Local energies of the spin-(½, 1) Heisenberg two-leg ladder

Each cell n ∈ ℤ has spins aₙ and bₙ of lengths ½ and 1 (ħ = 1), and

H = Σₙ [aₙ·aₙ₊₁ + bₙ·bₙ₊₁ + 0.75 aₙ·bₙ].

Bound the ground-state energy per cell, e, by Barta's inequality with Jastrow functions.

Bounds are rounded outwards (lower ones down, upper ones and ⟨H⟩ up). Gaps come from the printed bounds.

Turning a₁, b₂, a₃, b₄, … by π about z leaves no positive off-diagonal element. The ground state is then nonnegative, so for any ψ > 0, e is an average of the local energy Hψ/ψ per cell over configurations, and at least its minimum. For spins of length s and z component m, put ψ = φ Π √binomial(2s, s + m). A step from m to m ± 1 then contributes s ∓ m in place of a square root. A pattern lists the sites in the order a₁, b₁, a₂, … and repeats. In patterns, +, 0 and − are m = 1, 0 and −1.

For φ = 1 the local energy is 1.625 on ↑+, −1.125 on ↑0, 0.125 on ↑−, −0.75 on ↑+↑0, −3.125 on ↑+↑−, −3.375 on ↑+↓− and −4.875 on ↑−↓+, and a search of all patterns finds nothing lower than −4.875.

For φ = Πₙ u^((bᶻₙ)²), lowering aᶻₙ and raising aᶻₙ₊₁ multiplies φ by 1; lowering bᶻₙ and raising bᶻₙ₊₁, by u^(−2bᶻₙ + 2bᶻₙ₊₁ + 2); lowering aᶻₙ and raising bᶻₙ, by u^(2bᶻₙ + 1) (with the values before the move).

pattern | local energy | at u = 3/2
↑+ | 1.625 | 1.6250
↑0 | 0.25 − 0.375u − u² | −2.5625
↑− | 0.875 − 0.75u⁻¹ | 0.3750
↑+↑0 | −0.5625 − 0.1875u | −0.8438
↑0↓0 | −0.75 − 0.375u − u² | −3.5625
↑−↓+ | −2.125 − 2u⁻² − 0.75u⁻¹ | −3.5139

Each piece of the local energy depends on at most three consecutive spins, so a configuration is a path through overlapping words, and the lowest is a cycle. The table shows a few, including the lowest from a search of them all, the pattern ↑0↓0, so e ≥ −3.5625.

For φ = Πₙ u^(2 aᶻₙbᶻₙ) v^((bᶻₙ)²) w^(2 bᶻₙaᶻₙ₊₁), lowering aᶻₙ and raising aᶻₙ₊₁ multiplies φ by u^(−2bᶻₙ + 2bᶻₙ₊₁) w^(−2bᶻₙ₋₁ + 2bᶻₙ); lowering bᶻₙ and raising bᶻₙ₊₁, by u^(−2aᶻₙ + 2aᶻₙ₊₁) v^(−2bᶻₙ + 2bᶻₙ₊₁ + 2) w^(−2aᶻₙ₊₁ + 2aᶻₙ₊₂); lowering aᶻₙ and raising bᶻₙ, by u^(−2bᶻₙ − 1) v^(2bᶻₙ + 1) w^(−2bᶻₙ₋₁ + 2aᶻₙ₊₁).

pattern | local energy | at u = 9/8, v = 11/8, w = 14/11
↑+ | 1.625 | 1.6250
↑0 | 0.25 − 0.375u⁻¹vw − v² | −2.2240
↑− | 0.875 − 0.75uv⁻¹w³ | −0.3901
↑+↑0 | −0.5625 − 0.1875u⁻¹vw⁻¹ | −0.7426
↑+↓− | −0.875 − 0.5u⁻⁴w⁴ − 2u⁻²v⁻²w² | −3.0479
↑0↓0 | −0.75 − 0.5(u⁻²v²w² + u²v²w⁻²) − 0.375u⁻¹vw⁻¹ | −3.0586
↑−↓+ | −1.625 − 0.75uv⁻¹w⁻³ − 2u²v⁻²w⁻² − 0.5u⁴w⁻⁴ | −3.0544

With words of five spins, the search finds no cycle below the pattern ↑0↓0, so e ≥ −3.0586.

For φ = Πₙ u^(2 aᶻₙbᶻₙ) v^(2 aᶻₙaᶻₙ₊₁) w^(bᶻₙbᶻₙ₊₁), lowering aᶻₙ and raising aᶻₙ₊₁ multiplies φ by u^(−2bᶻₙ + 2bᶻₙ₊₁) v^(−2aᶻₙ₋₁ + 2aᶻₙ₊₂); lowering bᶻₙ and raising bᶻₙ₊₁, by u^(−2aᶻₙ + 2aᶻₙ₊₁) w^(−bᶻₙ₋₁ + bᶻₙ − bᶻₙ₊₁ + bᶻₙ₊₂ − 1); lowering aᶻₙ and raising bᶻₙ, by u^(−2bᶻₙ − 1) v^(−2aᶻₙ₋₁ − 2aᶻₙ₊₁) w^(bᶻₙ₋₁ + bᶻₙ₊₁).

pattern | local energy | at u = 6/7, v = 4/5, w = 2/3
↑+ | 1.625 | 1.6250
↑0 | 0.25 − 0.375u⁻¹v⁻² − w⁻¹ | −1.9336
↑− | 0.875 − 0.75uv⁻²w⁻² | −1.3850
↑+↑0 | 0.4375 − 0.1875u⁻¹v⁻²w² − w | −0.3811
↑0↓0 | −0.25 − 0.5(u⁻²w⁻¹ + v² + u²w⁻¹) − 0.375u⁻¹v² | −2.4219
↑−↓+ | −1.625 − 0.75uv²w² − 2u²w³ − 0.5u⁴v² | −2.4160
↑+↑+↓−↓− | 0.375 − 0.25u⁻⁴v⁻² − u⁻²w⁻¹ | −2.3903
↑+↓0↓−↑0 | 0.1875 − 0.25u⁻²v⁻² − 0.5(u⁻²w⁻¹ + w⁻¹) − 0.1875u⁻¹ | −2.3338
↑0↑0↓0↓0 | −0.25(u⁻²w⁻¹ + v⁻² + u²w⁻¹) − 0.375u⁻¹ − 0.5w⁻¹ | −2.3641

With words of seven spins, the search finds no cycle below the pattern ↑0↓0, so e ≥ −2.4219.

A matrix-product state of bond dimension 32 gives e ≤ −2.153. Each row below optimizes one factor for every product of z components of its type and of even degree. Distances count places in the order above. The factors printed above were simplified, so a row of the same type can do better. A gap is the distance to −2.153 as a fraction of |e| ≈ 2.153.

products | factors | e ≥ | gap | some lowest patterns | ⟨H⟩ in ψ | time
one site | 1 | −3.530 | 64% | ↑0↓0, ↑−↓+ | −1.453 | 0.01 s
pairs, distance ≤ 1 | 3 | −3.051 | 42% | ↑+↓−, ↑0↓0, ↑−↓+ | −1.137 | 0.03 s
pairs, distance ≤ 2 | 5 | −2.387 | 11% | ↑0↓0, ↑−↓+, ↑+↑+↓−↓− | −2.024 | 0.05 s
pairs, distance ≤ 3 | 7 | −2.375 | 10% | ↑+↓−, ↑0↓0, ↑−↓+ | −2.027 | 0.06 s
pairs, distance ≤ 4 | 9 | −2.367 | 9.9% | ↑+↓−, ↑0↓0, ↑−↓+ | −2.025 | 0.6 s
degree ≤ 4, distance ≤ 2 | 9 | −2.364 | 9.8% | ↑+↓−, ↑0↓0, ↑−↓+ | −2.023 | 0.04 s
degree ≤ 4, distance ≤ 3 | 19 | −2.335 | 8.5% | ↑+↓−, ↑0↓0, ↑−↓+ | −2.026 | 0.2 s

So local energies and that state give −2.335 ≤ e ≤ −2.153. The lower bound comes from the optimized factors of the row “degree ≤ 4, distance ≤ 3”, by a separate certificate that is not printed. For comparison, locally translation-invariant density matrices on nine spins give e ≥ −2.230 (2 s), a gap of 0.077, which is 2.4 times narrower than the 0.182 of local energies. Altogether, with those density matrices, −2.230 ≤ e ≤ −2.153.